Deep tunnelling of CD₃ in 1,1,1-trifluoroethane

The CD₃ group of 1,1,1-trifluoroethane (SMILES CC(F)(F)F) turns about its C–C bond. In cm⁻¹, on 2π-periodic functions,

H = −2.79 d²/dφ² + V, V = 1130(1 − cos 3φ)/2 − 3(1 − cos 6φ)/2.

V was fitted to MP2/def2-TZVPP energies along a relaxed scan, and F = 2.79 comes from the reduced moment of inertia; the rounded numbers define H.

The ground state, of energy E₀, has period 2π/3. The lowest level whose state gains a phase exp(2πi/3) over that angle lies higher by δ. Bound δ without subtracting two energies. All claims are about this model, not about experiment.

Bounds on E₀, δ and the integrals M and R are rounded outwards (lower ones down, upper ones up), but the tabulated q± and ψ± to the nearest. Ratios, percentages and bounds on δ come from the printed numbers.

Put θ = 3φ, let ψ be the ground state, and write M = ∫ψ² dθ and R = ∫ψ⁻² dθ over one period. Write the other state as fψ, with f(θ + 2π) = exp(2πi/3)f(θ). Then δ = min 25.11∫ψ²|f′|²/∫ψ²|f|². Over any period f changes by √3|f|, so by Cauchy–Schwarz 3|f|² ≤ R∫ψ²|f′|², and δ ≥ 75.33/(MR). Since 4·3 < 1130, V rises all the way from θ = 0 to π, and ψ falls. Now try f = 1 + (exp(2πi/3) − 1)t, with t(θ) = R⁻¹∫₀^θ ψ⁻². It has |f|² = 1 − 3t(1 − t), and ψ²t ≤ θ/R up to π, so ∫ψ²|f|² ≥ M − 3π²/R and δ ≤ 75.33/(MR − 3π²).

A rough E₀ is enough. With c = cos θ, exp(3.2c) has local energy 304.8736 − 484.648c + 260.1264c² ≥ 79.1, which is Barta's lower bound. The state cos^12(θ/2) has ⟨c⟩ = 12/13 and energy 25.11·12²/92 + 1130/26 − 3·25/(13·14) ≈ 39.30 + 43.46 − 0.41. So 79.1 ≤ E₀ ≤ 82.4.

Start at the barrier top with ψ = 1, ψ′ = 0, and follow ψ″ = qψ, q = (V − E₀)/25.11, into the well. By Sturm's comparison a larger q makes ψ larger. On 4 steps of 45°, use q₊ = (max V − 79.1)/25.11 or q₋ = (min V − 82.4)/25.11, with values of ψ± at each step's end:

θ | V | q₋ | q₊ | ψ₋ | ψ₊
180° to 135° | 1130.0 to 963.0 | 35.07 | 41.85 | 52.4 | 80.5
135° to 90° | 963.0 to 562.0 | 19.10 | 35.20 | 1910 | 8880
90° to 45° | 562.0 to 164.0 | 3.249 | 19.23 | 13100 | 327000
45° to 0° | 164.0 to 0.0 | −3.282 | 3.381 | held | 2290000

The first entries are cosh(5.922π/4) and cosh(6.469π/4). ψ₋ is held constant from the step on which it would turn down, since the true ψ keeps rising. Integrating exactly, M ≤ 2∫ψ₊² ≤ 2.49×10¹² and R ≤ 2∫ψ₋⁻² ≤ 0.338, which already proves δ ≥ 8.95×10⁻¹¹ cm⁻¹. The table refines the steps, and its starred rows use 82.222 ≤ E₀ ≤ 82.224, from 13 plane waves and a Schur complement.

steps | M | R | δ | upper/lower | time
4 | [3.53×10⁸, 2.49×10¹²] | [0.309, 0.338] | [8.95×10⁻¹¹, 6.91×10⁻⁷] | 7700 | 1 ms
20 | [2.17×10¹⁰, 1.33×10¹¹] | [0.3093, 0.3113] | [1.81×10⁻⁹, 1.13×10⁻⁸] | 6.2 | 3 ms
100 | [4.38×10¹⁰, 6.77×10¹⁰] | [0.30956, 0.31027] | [3.58×10⁻⁹, 5.56×10⁻⁹] | 1.55 | 10 ms
500 | [5.02×10¹⁰, 5.91×10¹⁰] | [0.30963, 0.31018] | [4.10×10⁻⁹, 4.85×10⁻⁹] | 1.18 | 40 ms
2500 | [5.16×10¹⁰, 5.75×10¹⁰] | [0.30965, 0.31016] | [4.22×10⁻⁹, 4.72×10⁻⁹] | 1.12 | 200 ms
2500* | [5.193×10¹⁰, 5.266×10¹⁰] | [0.3101197, 0.3101284] | [4.612×10⁻⁹, 4.678×10⁻⁹] | 1.014 | 200 ms
20000* | [5.2250×10¹⁰, 5.2343×10¹⁰] | [0.3101233, 0.3101247] | [4.6405×10⁻⁹, 4.6489×10⁻⁹] | 1.0018 | 1.3 s

At 2500 steps the rough E₀ accounts for 88% of ln(upper/lower). In the end E₀ is known to 0.002 cm⁻¹ and δ to 8.4×10⁻¹², or 0.18% of itself; subtraction would need both levels to 14 digits (uncertified, it gives 4.6447×10⁻⁹). Half a tunnelling period of the CD₃ group in 1,1,1-trifluoroethane is about 0.0036 s. Mathieu's deep-well formula 150.66·√(2/π)·s^(3/4)·exp(−4√s), with s = 1130/25.11 ≈ 45.0020 and the term −3(1 − cos 6φ)/2 ignored, gives 4.64×10⁻⁹, or 1.00 times the lower bound.

Gaps and ratios use the printed bounds unless stated. Intermediate decimals and uncertified values are each rounded from full precision. The final bounds are the row with 20000 steps, and the worked staircase is the first row.